When does the tail 1/r⁶ + 1/r⁷ outside a hard core first bind in two dimensions, |m| = 1? Pointwise and averaged bounds

Take H = −∇² − g v(r) (ħ = 1, mass ½) in the continuum in two dimensions, with v(r) = 1/r⁶ + 1/r⁷ outside a hard core at r = 1, where the wavefunction vanishes. Bound states with |m| = 1 appear at g = g₁, g₂, …. Write the radial function at zero energy as f/r, and bound g₁ by iterating from f₀ = 1 − 1/r. Compare the start 1 − 1/r⁴, and the case of |m| = 2.

Bounds are rounded outwards (lower ones down, upper ones up), and Temple's parameter ρ is rounded down. Errors and gaps come from the printed numbers.

Let h = Gf be the bounded solution of −h″ + h′/r = v f with h(1) = 0. G has a positive kernel and eigenvalues 1/gⱼ, so g₁ lies between the extremes of f/Gf for any positive f (Collatz–Wielandt). Put fₙ₊₁ = Gfₙ.

v f₀ = 1/r⁶ − 1/r⁸
f₁ = 1/48 − 1/(24r⁴) + 1/(48r⁶)
f₀/f₁ has an interior minimum just above 21.5 at r ≈ 1.2, and has its maximum 1/(1/48) = 48 at r = ∞.
v f₁ = 1/(48r⁶) + 1/(48r⁷) − 1/(24r¹⁰) − 1/(24r¹¹) + 1/(48r¹²) + 1/(48r¹³)
f₂ = 2909/3459456 − 1/(1152r⁴) − 1/(1680r⁵) + 1/(1920r⁸) + 1/(2376r⁹) − 1/(5760r¹⁰) − 1/(6864r¹¹)
f₁/f₂ has an interior minimum just above 22.72 at r ≈ 1.07, and has its maximum (1/48)/(2909/3459456) = 72072/2909 ≈ 24.776 at r = ∞. Then f₃ and f₄ are found in the same way, but not written out.

G is symmetric, so aᵢ₊ⱼ = ∫₁^∞ v fᵢ fⱼ dr/r depends only on i + j, and each aₖ/aₖ₊₁ is a Rayleigh quotient above g₁.
a₀ = 1/6 − 1/7 − 1/8 + 1/9 = 5/504 ≈ 0.009920635
a₁ = 1/288 − 1/384 − 1/240 + 1/192 − 1/672 = 17/40320 ≈ 0.0004216270, a₀/a₁ = 400/17 ≈ 23.52941
a₂ ≈ 0.00001808778, a₁/a₂ = 56535336/2425363 ≈ 23.31005
a₃ ≈ 7.773454×10⁻⁷, a₂/a₃ ≈ 23.26865
a₄ ≈ 3.342041×10⁻⁸, a₃/a₄ ≈ 23.25960

Temple's inequality needs a number ρ ≤ g₂. Here Tr G = ∫₁^∞ r v (1 − 1/r²) dr/2 = 59/840 ≈ 0.070238, so g₁ ≤ a₁/a₂ ≤ 23.32 gives g₂ ≥ 1/(59/840 − 1/23.32) ≥ 36.5. With ρ = 36.5, g₁ ≥ (ρaₖ₊₁ − aₖ)/(ρaₖ₊₂ − aₖ₊₁) if the numerator is positive, and k = 0 gives about 0.00546875/0.000238577. The row for fₙ gives the extremes of fₙ₋₁/fₙ, and then Temple's lower and Rayleigh's upper bound from the unrounded moments up to a₂ₙ, each pair with its relative gap.

iterate | least ratio | greatest | gap/g₁ | Temple | Rayleigh | gap/g₁
f₁ | 21.5 | 48.0 | 114% | 22.92 | 23.311 | 1.7%
f₂ | 22.72 | 24.8 | 8.9% | 23.243 | 23.2596 | 0.071%
f₃ | 23.08 | 23.53 | 1.9% | 23.25608 | 23.25698 | 0.0039%
f₄ | 23.207 | 23.315 | 0.46% | 23.256766 | 23.2568196 | 0.00023%

A validated node count gives 23.25680960 < g₁ < 23.25680962, and g₂ ≈ 94.31. Measured from the middle of that interval, the last step divided the least ratio's error by 3.5 and Rayleigh's by 17. Knowing g₂ ≥ 94.3 would raise Temple's bound at f₂ to 23.25663, and cut its error from 0.059% to 0.00077%.

Starting instead from f₀ = 1 − 1/r⁴:
v f₀ = 1/r⁶ + 1/r⁷ − 1/r¹⁰ − 1/r¹¹
f₁ = 2641/55440 − 1/(24r⁴) − 1/(35r⁵) + 1/(80r⁸) + 1/(99r⁹)
f₀/f₁ has an interior minimum just above 20.9 at r ≈ 6.0, and has its maximum, from the slopes, 4/(137/1155) = 4620/137 ≈ 33.723 at r = 1.
v f₁ = 2641/(55440r⁶) + 2641/(55440r⁷) − 1/(24r¹⁰) − 59/(840r¹¹) − 1/(35r¹²) + 1/(80r¹⁴) + 179/(7920r¹⁵) + 1/(99r¹⁶)
f₂ = 1279181/605404800 − 2641/(1330560r⁴) − 2641/(1940400r⁵) + 1/(1920r⁸) + 59/(83160r⁹) + 1/(4200r¹⁰) − 1/(13440r¹²) − 179/(1544400r¹³) − 1/(22176r¹⁴)
f₁/f₂ has its minimum (2641/55440)/(1279181/605404800) = 28839720/1279181 ≈ 22.545 at r = ∞, and has its maximum, from the slopes, (137/1155)/(9397/1940400) = 230160/9397 ≈ 24.493 at r = 1.
a₀ = 1/6 + 1/7 − 1/5 − 2/11 + 1/14 + 1/15 = 76/1155 ≈ 0.06580087
a₁ = 568549/202771800 ≈ 0.002803886, a₀/a₁ = 13342560/568549 ≈ 23.46774
a₂ ≈ 0.00012031366, a₁/a₂ ≈ 23.30480
So a₁/a₂ gives g₁ ≤ 23.305, an error of 0.21% instead of 0.23%, and f₁/f₂ lies between 22.54 and 24.5, a gap of 8.4% instead of 8.9%.

For |m| = 2, the radial function is f/r², −h″ + 3h′/r = v f with h(1) = 0, and aᵢ₊ⱼ = ∫₁^∞ v fᵢ fⱼ dr/r³. From f₀ = 1 − 1/r:
v f₀ = 1/r⁶ − 1/r⁸
f₁ = 7/480 − 1/(32r⁴) + 1/(60r⁶)
f₀/f₁ has an interior minimum just above 32.4 at r ≈ 1.3, and has its maximum 1/(7/480) = 480/7 ≈ 68.571 at r = ∞.
v f₁ = 7/(480r⁶) + 7/(480r⁷) − 1/(32r¹⁰) − 1/(32r¹¹) + 1/(60r¹²) + 1/(60r¹³)
f₂ = 28177/69189120 − 7/(15360r⁴) − 7/(21600r⁵) + 1/(3072r⁸) + 1/(3744r⁹) − 1/(8400r¹⁰) − 1/(9900r¹¹)
f₁/f₂ has an interior minimum just above 33.54 at r ≈ 1.2, and has its maximum (7/480)/(28177/69189120) = 1009008/28177 ≈ 35.810 at r = ∞.
a₀ = 1/8 − 1/9 − 1/10 + 1/11 = 19/3960 ≈ 0.004797980
a₁ = 7/3840 − 7/4800 − 1/384 + 23/6720 − 1/960 = 19/134400 ≈ 0.0001413690, a₀/a₁ = 1120/33 ≈ 33.93939
a₂ ≈ 4.17867119×10⁻⁶, a₁/a₂ = 137861568/4074995 ≈ 33.83110
a₃ ≈ 1.23583236×10⁻⁷, a₂/a₃ ≈ 33.81261
a₄ ≈ 3.65535111×10⁻⁹, a₃/a₄ ≈ 33.80886
Tr G² = 12287/12579840 ≈ 0.00097672 and g₁ ≤ a₁/a₂ ≤ 33.84 allow ρ = 98.3. Temple's quotient at f₂ is about (7.969561×10⁻⁶)/(2.357378×10⁻⁷), so the moments give 33.80688 ≤ g₁ ≤ 33.8089, while f₁/f₂ lies between 33.54 and 35.9. These gaps are 0.0060% and 7.0% of the node count's g₁ ≈ 33.808.